Vibrational levels v = 0 to 7 of ²³Na²⁰⁵Tl

The ¹Σ⁺ state of ²³Na²⁰⁵Tl, not rotating, is modelled in cm⁻¹ on the whole line by

H = −0.4835 d²/dx² + V, V = 9290y² − 200y⁴ − 200y⁵ + 1100y⁶, y = 1 − e⁻ˣ < 1.

Here x = 0.77(r − 3.271) for a bond length r in Å, and the reduced mass 20.671 u gives the kinetic coefficient K = 0.4835. V was fitted to CCSD(T)/def2-TZVPP energies from 2.85 to 3.83 Å (rms error 0.3 cm⁻¹ about its unrounded minimum) and made to keep a single well outside that range; the rounded numbers define H.

Enclose the eigenvalues E₀ < … < E₇. Could a single Morse curve have these 8 levels? All claims are about this model, not about experiment.

Bounds, including derived ones and any figure marked "at least", are rounded outwards (lower ones down, upper ones up). Unless stated otherwise, widths and differences come from the printed numbers.

A lower bound on E₇ from a trial function needs one on E₈ first. The Morse curve M = 9280y² − 2 lies under V, since V − M ≈ 2 + 10y² − 200y⁴ − 200y⁵ + 1100y⁶ is never negative for y ≤ 1 (Sturm's theorem). Its levels, 133.9684(v + ½) − 0.4835(v + ½)² − 2, are lower bounds by the min–max principle: E₀ ≥ 64.8, E₁ ≥ 197.8, E₂ ≥ 329.8, E₃ ≥ 460.9, E₄ ≥ 591.0, E₅ ≥ 720.2, E₆ ≥ 848.3, E₇ ≥ 975.5 and E₈ ≥ 1101.7.

As trial functions take φ_v = exp(−(138.032 − v)x − 138.54e⁻ˣ) L_v^(276.064 − 2v)(277.08e⁻ˣ), with L a Laguerre polynomial. They are the eigenfunctions of a Morse curve close to 9280(y − 5.77×10⁻⁵)², and their mean energies ε and variances σ² are rational. Kato's inequalities, ε − σ²/(β − ε) ≤ E_v ≤ ε + σ²/(ε − α) for E_(v−1) ≤ α < ε < β ≤ E_(v+1), pass each level's best bound so far to its neighbour. Going down, the first step is 977.592434 − 0.05897/(1101.7 − 977.592434) for E₇. Going up from E₀ ≤ 66.89246, the first step is 199.938999 + 0.01313/133.046539 for E₁.

v | ε | σ² | lower | upper
0 | 66.892452 | 0.005109 | 66.89241 | 66.89246
1 | 199.938999 | 0.01313 | 199.93889 | 199.93910
2 | 331.995065 | 0.01846 | 331.99492 | 331.99521
3 | 463.065737 | 0.01917 | 463.06558 | 463.06589
4 | 593.155992 | 0.01731 | 593.15585 | 593.15613
5 | 722.270702 | 0.01790 | 722.27056 | 722.27085
6 | 850.414629 | 0.02843 | 850.41440 | 850.41486
7 | 977.592434 | 0.05897 | 977.59195 | 977.59290

Lehmann's method uses all functions at once: if (H − λ)(H − 1101.7) is negative on a j-dimensional space, at least j levels lie between λ and 1101.7, and as at most 8 lie below that, E_(8−j) > λ. Take exp(−(131.032 + k)x − 138.54e⁻ˣ) for k = 0, …, N − 1, which span φ₀ to φ₇ at N = 8. With Ritz values from above, the widths for some of the levels, in parts per million of the fundamental (133.0 cm⁻¹), are as follows. The first row is the table above, and the others are taken before rounding. Only the first row's time includes optimizing the exponents.

functions | E₀ | E₁ | E₃ | E₅ | E₆ | E₇ | time
one each | 0.38 | 1.6 | 2.3 | 2.2 | 3.5 | 7.1 | 900 ms
N = 8 | <0.001 | <0.001 | 0.0037 | 0.24 | 0.72 | 3.2 | 7 ms
N = 12 | <0.001 | <0.001 | <0.001 | 0.0012 | 0.051 | 0.39 | 10 ms
N = 16 | <0.001 | <0.001 | <0.001 | <0.001 | <0.001 | <0.001 | 20 ms

For v = 3 and 4, ε is provably below E_v (by up to 8.0×10⁻⁶), so the mean alone would have been a false upper bound. The best of these enclosures for ²³Na²⁰⁵Tl, rounded outwards, are:

v | E_v | E_v − 2E_(v−1) + E_(v−2)
0 | [66.89241, 66.89242] | –
1 | [199.93896, 199.93897] | –
2 | [331.99505, 331.99506] | [−0.99048, −0.99044]
3 | [463.06574, 463.06575] | [−0.98542, −0.98538]
4 | [593.15600, 593.15601] | [−0.98045, −0.98041]
5 | [722.27069, 722.27070] | [−0.97559, −0.97555]
6 | [850.41457, 850.41458] | [−0.97083, −0.97079]
7 | [977.59229, 977.59230] | [−0.96618, −0.96614]

A Morse spectrum has equal second differences, so these levels are not one. Extrapolating it from the lowest three gives 21E₂ − 35E₁ + 15E₀ for v = 7. That lies in [977.41825, 977.41896], and is too low by at least 0.17 cm⁻¹.

Gaps and ratios use the printed bounds unless stated. Intermediate decimals and uncertified values are each rounded from full precision.